Binary alloy on the bcc lattice, with V₁, V₂, V₃ and V₄

The infinite bcc lattice consists of the integer points (x, y, z) with all three coordinates even or all odd, with metric R² = x² + y² + z². Each site has an occupation n = 0 or 1, and H = Σ V nᵢnⱼ, counting each pair once, with couplings labelled by symmetry class. A solute atom has n = 1, and a host atom n = 0.

class | R² | example | pairs per site
1 | 3 | (0,0,0) to (1,1,1) | 4
2 | 4 | (0,0,0) to (2,0,0) | 3
3 | 8 | (0,0,0) to (2,2,0) | 6
4 | 11 | (0,0,0) to (3,1,1) | 12

Bound the least energy per site E₀ at each concentration θ from 0 to 1/4, for (V₁, V₂, V₃, V₄) = (5, 1, 3, 5) and (4, 3, 4, 2).

With spatial averages θ = ⟨n⟩ and P = ⟨nᵢnⱼ⟩, the energy per site is E = 4V₁P₁ + 3V₂P₂ + 6V₃P₃ + 12V₄P₄. An inequality that holds in every state of a small cluster can be averaged over all the cluster's symmetry images. That makes it a linear constraint on these moments in any configuration, periodic or not. Below, a, b, c, … are the values on a cluster's sites, in order, and brackets give the classes of their pairs. Coexisting domains of two structures attain the chord between their points (θ, E). Kanamori's method proves a chord to be E₀ by writing E minus the chord as a sum of nonnegative terms.

For (5, 1, 3, 5), E = 20P₁ + 3P₂ + 18P₃ + 60P₄. A search of periodic cells suggests these structures, with moments (θ, P₁, P₂, P₃, P₄):
I: the pure host; (0, 0, 0, 0, 0); E = 0
II: solute atoms only at (0,0,0), with periods (2,2,2), (2,−2,2), (−2,2,2) (8-site cell, space group Im-3m); (1/8, 0, 0, 0, 0); E = 0
III: solute atoms only at (0,0,0), with periods (0,2,0), (2,0,2), (2,0,−2) (4-site cell, space group P4/mmm); (1/4, 0, 1/12, 1/12, 0); E = 7/4

Chord I–II is exact, as E = 20P₁ + 3P₂ + 18P₃ + 60P₄ ≥ 0.
On the 7-site cluster a (1,1,−1), b (0,0,0), c (2,2,0), d (1,−1,1), e (−1,1,1), f (2,0,2), g (0,2,2) [ab, ac, bd, be, df, eg in class 1; ad, ae, bc, bf, bg, cf, cg, de, fg in 3; af, ag, cd, ce, dg, ef in 4], the integer N = a+b+c+d+e+f+g has ⟨N⟩ = 7θ and ⟨N²⟩ = 7θ + 12P₁ + 18P₃ + 12P₄, so (N−1)(N−2) ≥ 0 gives L₁ = 1 − 7θ + 6P₁ + 9P₃ + 6P₄ ≥ 0.
On the 8-site cluster a (1,−1,−1), b (−1,1,−1), c (0,0,0), d (2,0,0), e (0,2,0), f (−1,−1,1), g (1,1,1), k (0,0,2) [ac, ad, bc, be, cf, cg, dg, eg, fk, gk in 1; cd, ce, ck in 2; ab, af, ag, bf, bg, de, dk, ek, fg in 3; ae, ak, bd, bk, df, ef in 4], N = a+b+c+d+e+f+g+k has ⟨N⟩ = 8θ and ⟨N²⟩ = 8θ + 20P₁ + 6P₂ + 18P₃ + 12P₄, so (N−1)(N−2) ≥ 0 gives L₂ = 1 − 8θ + 10P₁ + 3P₂ + 9P₃ + 6P₄ ≥ 0.
On a cluster of 18 sites, optimized weights (not listed), checked on all 2¹⁸ states, give L₃ = 6 − 43θ + 58P₁ − P₂ + 71P₃ + 50P₄ ≥ 0.
Chord II–III is not proved: E − (14θ − 197/107) = (33/107)L₁ + (110/107)L₂ + (9/107)L₃ + (320/107)P₁ + (5112/107)P₄ ≥ 0 falls 39/428 short, at moments (17/107, 0, 17/321, 4/321, 0) for which no structure was found.

The formation energies E − 101θ are −101/8 (II) and −47/2 (III). A linear program at fixed θ also bounds E₀, starting from the range that the one-site moment leaves each term alone (Fréchet's inequalities). The table gives its bound at the θ of II and III as larger clusters are admitted, and the worst gap there, relative to the 73/16 by which III beats a random arrangement with the same θ, which has E = 101/16.

θ | 1/8 | 1/4 | gap
each term alone (Fréchet) | 0 | 0 | 38%
plus L on ≤ 7 sites | 0 | 3/2 | 5.5%
plus L on ≤ 8 sites | 0 | 7/4 | 0
plus L on ≤ 18 sites | 0 | 7/4 | 0

For (4, 3, 4, 2), E = 16P₁ + 9P₂ + 24P₃ + 24P₄. The candidates are:
I: θ = 0, E = 0
II: θ = 1/8, E = 0
IV: solute atoms only at (0,0,0), with periods (1,1,1), (−1,3,−1), (−1,−1,3) (4-site cell, space group R-3m); (1/4, 1/16, 0, 0, 1/16); E = 5/2

Chord I–II is exact, as E = 16P₁ + 9P₂ + 24P₃ + 24P₄ ≥ 0.
On a (−1,−1,−1), b (1,1,−1), c (0,0,0), d (2,0,0), e (0,2,0), f (2,2,0), g (1,−1,1), k (−1,1,1), l (1,1,1), m (3,1,1), o (1,3,1), p (0,0,2), r (2,0,2), s (0,2,2), t (2,2,2), u (1,1,3), add these lines, whose means follow the arrows:
  −(a + f + m + o + r + s + t + u) − 2(b + c + d + e + g + k + l + p) → −24θ
  ac + bc + bd + be + cg + ck + cl + dg + dl + ek + el + fl + gp + kp + lp + lr + ls + lt → 18P₁
  bl + cd + ce + cp + df + dr + ef + es + ft + gl + kl + lm + lo + lu + pr + ps + rt + st → 18P₂
  ab + ag + ak + bg + bk + bm + bo + cf + cr + cs + de + dp + dt + ep + et + fr + fs + gk + gm + gu + ko + ku + mo + mu + ou + pt + rs → 27P₃
  2(bp + dk + eg) + ad + ae + ap + br + bs + bt + cm + co + cu + do + du + em + eu + fg + fk + fu + gs + gt + kr + kt + mp + ms + op + or → 30P₄
Over 2¹⁶ states the least sum is −3, so L₄ = 1 − 8θ + 6P₁ + 6P₂ + 9P₃ + 10P₄ ≥ 0.
On a (−1,−1,−1), b (1,1,−1), c (3,3,−1), d (0,0,0), e (2,0,0), f (0,2,0), g (2,2,0), k (1,−1,1), l (−1,1,1), m (3,1,1), o (1,3,1), p (0,0,2), r (2,0,2), s (0,2,2), t (2,2,2), u (3,−1,3), v (1,1,3), w (−1,3,3), add:
  −2(a + c + u + w) − 4(d + g + r + s) − 6(b + k + l + m + o + v) − 8(e + f + p + t) → −92θ
  4(be + bf + ek + em + fl + fo + kp + lp + mt + ot + pv + tv) + 2(ad + bd + bg + cg + dk + dl + gm + go + kr + ls + mr + os + ru + rv + sv + sw) → 80P₁
  2(de + df + dp + eg + er + fg + fs + gt + pr + ps + rt + st) → 24P₂
  6(ef + ep + et + fp + ft + pt) + 3(bk + bl + bm + bo + kl + km + kv + lo + lv + mo + mv + ov) + 2(ab + ak + al + bc + cm + co + dg + dr + ds + gr + gs + ku + lw + mu + ow + rs + uv + vw) → 108P₃
  4(bp + bt + el + eo + ev + fk + fm + fv + kt + lt + mp + op) + 2(ae + af + ap + br + bs + ce + cf + ct + dm + do + dv + eu + fw + gk + gl + gv + ks + lr + ms + or + pu + pw + tu + tw) → 96P₄
Over 2¹⁸ states the least sum is −12, so L₅ = 3 − 23θ + 20P₁ + 6P₂ + 27P₃ + 24P₄ ≥ 0.
On a cluster of 18 sites, optimized weights (not listed), checked on all 2¹⁸ states, give L₆ = 5 − 38θ + 30P₁ + 12P₂ + 42P₃ + 45P₄ ≥ 0.
Chord II–IV is not proved: E − (20θ − 49/19) = (33/38)L₄ + (5/19)L₅ + (7/38)L₆ + (51/38)P₃ + (27/38)P₄ ≥ 0 falls 3/38 short, at moments (3/19, 1/38, 1/57, 0, 0) for which no structure was found.
The formation energies E − 73θ are −73/8 (II) and −63/4 (IV). At θ = 1/4 the linear program's bound, with Fréchet's inequalities always kept, drops from 137/56 to 12/5 without L₄ and 19/8 without L₆. No other single L matters there.

The searches whose results were kept took 4 s.